A perturbation series with a proved remainder for a hindered plane rotor

(a) A plane rotor has H = −d²/dθ² + V with V = gP and P = −2 cos θ − cos 2θ, on 2π-periodic functions and in units of its rotational constant. E₀ is its lowest energy. Enclose E₀ for every g ≥ 0.
(b) As in (a), with P = −cos θ − 3 cos 2θ.

Bounds are rounded outwards (lower ones down, upper ones up). Percentage gaps come from the rounded numbers as printed.

(a) The ground state has no node, so work among states even in θ. Put c = cos θ ∈ [−1, 1].

For W = w(c) sin θ, E₀ lies between the extremes of the local energy of exp(−∫W), U = V + W′ − W², where W′ = cw − (1 − c²)dw/dc. Expand W = gW₁ + g²W₂, and make U constant order by order. At order k, Wₖ′ must be a source's mean minus that source, where ⟨cⁿ⁺²⟩/⟨cⁿ⟩ = (n + 1)/(n + 2) and odd moments vanish.

Order 1. The source is P = −2c² − 2c + 1, with mean −1 + 1 = 0. So W₁′ = 2c² + 2c − 1 and W₁ = (c + 2) sin θ.

Order 2. The source is −W₁² = c⁴ + 4c³ + 3c² − 4c − 4, with mean 3/8 + 3/2 − 4 = −17/8. So W₂′ = −c⁴ − 4c³ − 3c² + 4c + 15/8 and W₂ = (−c³/4 − 4c²/3 − 15c/8 + 4/3) sin θ.

What remains is U = −17g²/8 + g³A − g⁴W₂², with A = −2W₁W₂ = −c⁶/2 − 11c⁵/3 − 103c⁴/12 − 7c³/6 + 173c²/12 + 29c/6 − 16/3. Now
  A + 35/6 = (c + 1/6)²[(1 − c)[(c + 1)[(1/2)(c + 7/2)² + 16/9] + 227/108] + 3587/864] + (589c/7776 + 41/384) ≥ 0
  5/2 − A = (c − 4/5)²[(c + 1)[(c + 1)[(1/2)(c + 52/15)² + 1771/900] + 443/125] + 1039/1500] + c²/4 + (69c/6250 + 21/1250) ≥ 0
and as |cⁿ sin θ| ≤ √(nⁿ/(n + 1)ⁿ⁺¹), |W₂| ≤ (1/24)(9√3/8 + 64√3/9 + 45/2 + 32) ≤ √(83/10). So
  −17g²/8 − 35g³/6 − 83g⁴/10 ≤ E₀ ≤ 5g³/2 − 17g²/8

At three couplings, the last bounds on E₀ and their gap as a share of the second-order term are
g | lower | upper | numerical (uncertified) | size of that term | gap
1/64 | −0.000542 | −0.000509 | −0.000524 | 0.000519 | 6.4%
1/16 | −0.00986 | −0.00769 | −0.00862 | 0.00830 | 26%
1/4 | −0.257 | −0.093 | −0.141 | 0.133 | 123%

(b) Order 1. The source is P = −6c² − c + 3, with mean −3 + 3 = 0. So W₁′ = 6c² + c − 3 and W₁ = (3c + 1) sin θ.

Order 2. The source is −W₁² = 9c⁴ + 6c³ − 8c² − 6c − 1, with mean 27/8 − 4 − 1 = −13/8. So W₂′ = −9c⁴ − 6c³ + 8c² + 6c − 5/8 and W₂ = (−9c³/4 − 2c² + 5c/8 + 2) sin θ.

What remains is U = −13g²/8 + g³A − g⁴W₂², with A = −2W₁W₂ = −27c⁶/2 − 33c⁵/2 + 53c⁴/4 + 119c³/4 + 17c²/4 − 53c/4 − 4. Now
  A + 7 = (c − 1/3)²[(c + 1)[(1 − c)[(27/2)(c + 17/18)² + 89/24] + 67/12] + 35/9] + (c/9 + 16/81) ≥ 0
  7/4 − A = (c + 7/10)²[(c − 9/10)²[(27/2)(c + 73/90)² + 1859/600] + (8781/5000 − 821c/500)] + (1 − c)(1049/12500 − c/32) + 1267/25000 ≥ 0
and as |cⁿ sin θ| ≤ √(nⁿ/(n + 1)ⁿ⁺¹), |W₂| ≤ (1/8)(27√3/8 + 32√3/9 + 5/2 + 16) ≤ √(147/10). So
  −13g²/8 − 7g³ − 147g⁴/10 ≤ E₀ ≤ 7g³/4 − 13g²/8

At three couplings, the last bounds on E₀ and their gap as a share of the second-order term are
g | lower | upper | numerical (uncertified) | size of that term | gap
1/64 | −0.000425 | −0.000390 | −0.000401 | 0.000397 | 8.8%
1/16 | −0.00829 | −0.00592 | −0.00663 | 0.00635 | 37%
1/4 | −0.269 | −0.074 | −0.120 | 0.102 | 191%